Bounds on the spin states of two spin-1 ions joined by a ligand at 90°

The cluster has six orbitals and eight electrons, with model parameters in eV:
- ions A and B: orbitals d₁ and d₂ at ε = −6; U = 6, J = 1
- ligand L: orbitals x and y at ε = −8; U = 4, J = 0.8
Each atom has Σ εᵢnᵢ + U Σ nᵢ↑nᵢ↓, plus Kanamori's (U − 5J/2)nᵢnⱼ − 2J Sᵢ·Sⱼ + J(c†ᵢ↑c†ᵢ↓cⱼ↓cⱼ↑ + h.c.) for each pair of its orbitals. The hopping −t Σσ (c†ᵢσ cⱼσ + h.c.) has t = 0.42 for A(d₁)–L(x), A(d₁)–L(y) and B(d₁)–L(y); t = −0.42 for B(d₁)–L(x); t = 0.1 for A(d₁)–B(d₁).

E(S) is this finite model's lowest energy with total spin S, measured from −34 eV, the rounded minimum without hopping. Which spin is lowest, and how much of the Hilbert space does a proof need?

Bounds are rounded outwards (lower ones down, upper ones up, after a tiny safety margin that can shift even round values). Differences and percentages come from the printed numbers.

Write n(s) for an atom with n electrons and spin s. The atomic multiplets used below are
- A and B: 1(1/2) at −6; 2(1) at −9; 2(0) at −7; 3(1/2) at −5
- L: 2(1) at −14.4; 2(0) at −12.8 and −11.2; 3(1/2) at −16; 4(0) at −16

Sort the states of spin S into classes by the multiplet on each atom, merging classes that differ by a symmetry of the bond pattern. If a state's parts have lengths xₖ, then ⟨H⟩ ≥ Σ fₖxₖ² − 2Σ τₖₗxₖxₗ, where fₖ is class k's atomic energy and τₖₗ, for l < k, is the norm of the hopping between two classes. So this comparison matrix's lowest eigenvalue bounds E(S) from below. H also conserves the parity of the electron count in each of {A(d₁), L(x), L(y), B(d₁)}, A(d₂) and B(d₂), so each parity sector can have its own matrix, and E(S) is at least the least of their bounds. Numerically a lowest state lies in (even, odd, odd) for S = 0, 1 and 2. There the matrix has eight classes for S = 0, eight classes for S = 1 and three classes for S = 2. Hopping within a class lowers f by the amount shown.

class | A L B | f | τ to earlier rows, S = 0 | τ to earlier rows, S = 1 | τ to earlier rows, S = 2 | x² at the bound, S = 0 | true weight
1 | 2(1) 4(0) 2(1) | 0 | – | – | – | 0.953 | 0.959
2 | 2(1) 4(0) 2(0) | 2 | no such state | – | no such state | – | –
3 | 2(0) 4(0) 2(0) | 4 | – | no such state | no such state | <10⁻⁵ | <10⁻⁵
4 | 3(1/2) 3(1/2) 2(1) | 4 | 0.840 to 1, 0.0500 within | 0.840 to 1, 0.594 to 2, 0.100 within | 0.840 to 1, 0.100 within | 0.045 | 0.040
5 | 3(1/2) 3(1/2) 2(0) | 6 | 0.840 to 3, 0.0866 to 4, 0.0500 within | 0.594 to 2, 0.0866 to 4, 0.0500 within | no such state | 0.00009 | 0.00002
6 | 3(1/2) 4(0) 1(1/2) | 7 | 0.173 to 1, 0.100 to 3, 0.727 to 4, 0.420 to 5 | 0.141 to 1, 0.141 to 2, 0.727 to 4, 0.420 to 5 | no such state | 0.002 | 0.0006
7 | 3(1/2) 2(1) 3(1/2) | 9.6 | 0.420 to 4, 0.727 to 5 | 0.727 to 4, 0.594 to 5 | 0.840 to 4 | 0.0001 | 0.00007
8 | 3(1/2) 2(0) 3(1/2) | 11.2 | 0.727 to 4, 0.420 to 5 | 0.727 to 4, 0.420 to 5 | no such state | 0.0002 | 0.0002
9 | 3(1/2) 2(0) 3(1/2) | 12.8 | 0.727 to 4, 0.420 to 5 | 0.727 to 4, 0.420 to 5 | no such state | 0.0001 | <10⁻⁵

With their entries unrounded, the matrices' lowest eigenvalues are at least −0.1904, −0.2011 and −0.1763. Next, keep all states below a cut in f. Alone they give an upper bound. Keeping their coupling to the rest, whose own block is replaced by floors from its comparison matrix, gives a lower bound. For S = 0 the cuts keep 1, 1, 13, 54 and 76 of 105 states. The last row is a verified diagonalization, and the others took 0.4 s in all.

method | E(0) | E(1) | E(2)
classes by charge alone | ≥ −0.3707 | ≥ −0.2879 | ≥ −0.1775
classes by multiplet | ≥ −0.1925 | ≥ −0.2112 | ≥ −0.1775
classes by multiplet and parity | ≥ −0.1904 | ≥ −0.2011 | ≥ −0.1763
cut at 1 eV | [−0.191, 0.001] | [−0.202, 0.001] | [−0.177, 0.001]
cut at 3 eV | [−0.191, 0.001] | [−0.202, 0.001] | [−0.177, 0.001]
cut at 6 eV | [−0.1763, −0.1692] | [−0.1750, −0.1692] | [−0.1722, −0.1693]
cut at 10 eV | [−0.1762, −0.1742] | [−0.1749, −0.1735] | [−0.1722, −0.1721]
cut at 16 eV | [−0.1762, −0.1761] | [−0.1749, −0.1748] | [−0.1722, −0.1721]
all states | [−0.17612, −0.17611] | [−0.17482, −0.17481] | [−0.17220, −0.17219]

For S = 0 the multiplet bound in the sector shown misses the last row's upper end by 0.01429 eV, or 8.1% of |E(0)|, which measures the gain from hopping. Making the true state's couplings between classes all negative changes nothing, so the slack comes from its parts not attaining the norms and floors. The ground state is a singlet, and the triplet is 1.29 to 1.31 meV higher. Given its upper bound, the rows down to the cut at 6 eV already exclude the other spins shown. Comparing the bounds by multiplet and parity with each other would wrongly favour S = 1. Successive intervals from S = 0 are in the ratio 1 : 2.02, where a Heisenberg coupling gives 1 : 2 and pure double exchange gives equal ones.

With every hopping scaled, the bound by multiplet and parity and a numerical eigenvector give these brackets.

factor | E(0) | E(1) | E(2) | width/|E(0)|
0.25 | [−0.01145, −0.01127] | [−0.01142, −0.01118] | [−0.01108, −0.01100] | 1.6%
0.5 | [−0.0464, −0.0448] | [−0.0469, −0.0445] | [−0.04437, −0.04382] | 3.6%
1.5 | [−0.438, −0.384] | [−0.495, −0.382] | [−0.390, −0.376] | 14%
2 | [−0.792, −0.659] | [−0.958, −0.655] | [−0.673, −0.646] | 20%